Electron capture from Li²⁺ (n = 4) into Al¹²⁺ (n = 13)

An electron in ℝ³ has H = −½Δ − 13/r_A − 3/r_B in atomic units, with A and B fixed R apart. In ξ = (r_A+r_B)/R and η = (r_B−r_A)/R, the level 15tπ of AlLi¹⁵⁺ has axial angular momentum m = 1, no node in ξ and 13 nodes in η, and 16uπ has one more in η (the names are those of the united atom). How close do their energies E come for 35 ≤ R ≤ 50?

Bounds are rounded outwards (lower ones down, upper ones up). Percentages and the tables' bounds on the gap come from the printed numbers.

A's n = 13 parabolic state with n₁ = 0, n₂ = 11 has E ≈ −1/2 − 3/R − 99/(2R²) − 837/R³, and B's n = 4 state with n₂ = 2 has E ≈ −9/32 − 13/R − 52/R² − 104/R³. To order 1/R these uncertified curves meet at 10/(7/32) = 45.7, and with all their terms at 44.3. Their combinations have 11 + 2 = 13 or 14 nodes in η.

With E = −2p²/R², 2r_Ar_B(H−E) is the sum of X = −∂(ξ²−1)∂ + 1/(ξ²−1) + p²(ξ²−1) − 16Rξ on ξ > 1 and Y = −∂(1−η²)∂ + 1/(1−η²) + p²(1−η²) − 10Rη on |η| < 1. Both levels use X's lowest eigenvalue α, with Y's 14th or 15th β. Those never coincide, so 15tπ and 16uπ can't cross. As α + β grows with p and vanishes at a level, the level is above a trial energy exactly when α + β > 0 there. On Laguerre and Legendre series, X and Y are diagonal plus a sum of squares. Dropping the squares beyond a cut gives exact floors under α and β, and zeroing the coefficients beyond it gives ceilings.
At R = 43.3 and p = 24.02, 15tπ has α ≤ −628.1 and β ≤ 627.1, so α + β ≤ −1, and 16uπ has α ≥ −628.2 and β ≥ 628.9, so α + β ≥ 0.7. In Y, 577.0(1−η²) − 433.0η crests at η = −0.38 with the value 658.2, 31.1 above 15tπ's β ≈ 627.1, so the electron has to tunnel from B to A.

At 43.3, cuts at N Laguerre and L Legendre terms give:
N | L | 15tπ | 16uπ | apart by at least | time
3 | 26 | [−1.08, −0.61] | [−0.89, −0.57] | overlap | 20 ms
3 | 29 | [−0.802, −0.615] | [−0.695, −0.594] | overlap | 20 ms
3 | 32 | [−0.631, −0.615] | [−0.618, −0.610] | overlap | 20 ms
3 | 35 | [−0.6197, −0.6168] | [−0.6170, −0.6138] | overlap | 20 ms
4 | 38 | [−0.61708, −0.61704] | [−0.61410, −0.61406] | 0.00294 | 20 ms
5 | 41 | [−0.61705, −0.61704] | [−0.61407, −0.61406] | 0.00297 | 20 ms

From 35 to 50 the two trade places. The last column has each one's probability (uncertified) of being on B's side of the crest in Y's potential.
R | 15tπ | 16uπ | gap ≤ | on B
35 | [−0.709, −0.708] | [−0.666, −0.665] | 0.044 | 0.79, 0.24
42 | [−0.6281, −0.6280] | [−0.6218, −0.6217] | 0.0064 | 0.82, 0.18
42.7 | [−0.6217, −0.6216] | [−0.6179, −0.6178] | 0.0039 | 0.68, 0.32
43.3 | [−0.617046, −0.617045] | [−0.614064, −0.614063] | 0.00299 | 0.35, 0.65
44 | [−0.6130, −0.6129] | [−0.6088, −0.6087] | 0.0043 | 0.07, 0.92
45 | [−0.6084, −0.6083] | [−0.6007, −0.6006] | 0.0078 | 0.01, 0.99
50 | [−0.592, −0.591] | [−0.566, −0.565] | 0.027 | <0.01, >0.99

A table says nothing between its rows, but the product RE falls as R grows, by the virial theorem. So on a stretch [x, y] the gap is at least (y × 16uπ's floor at y − x × 15tπ's ceiling at x)/y. For instance,
on [47.9, 50], (47.9×0.597 − 50×0.566)/50 ≥ 0.00592;
on [46.5, 47.9], (46.5×0.602 − 47.9×0.58)/47.9 ≥ 0.00440;
on [45.53, 46.5], (45.53×0.606 − 46.5×0.59)/46.5 ≥ 0.00335;
on [43.36, 43.46], (43.36×0.6166 − 43.46×0.613)/43.46 ≥ 0.00218;
on [43.26, 43.36], (43.26×0.61732 − 43.36×0.61365)/43.36 ≥ 0.00224;
on [43.16, 43.26], (43.16×0.61803 − 43.26×0.61434)/43.26 ≥ 0.00226;
on [37.6, 39.7], (37.6×0.676 − 39.7×0.636)/39.7 ≥ 0.00424;
on [35, 37.6], (35×0.708 − 37.6×0.649)/37.6 ≥ 0.0100.
23 stretches prove a gap of at least 0.00200, 39 stretches (1.3 s) prove 0.00270, and 83 stretches (3.1 s) prove 0.00293. So the least gap is in [0.00293, 0.00299], which fixes it to 2.0%; its top end is 1.1% of Li²⁺'s n = 4 binding energy.

The slopes of the two series differ by 10/R² + 5/R³ − 2199/R⁴ = 0.00477 at R = 43.3. With that, Landau–Zener theory (no bound) gives even odds of capture in one passage at the radial speed π(0.00299)²/(2 ln 2 × 0.00477) = 0.0042.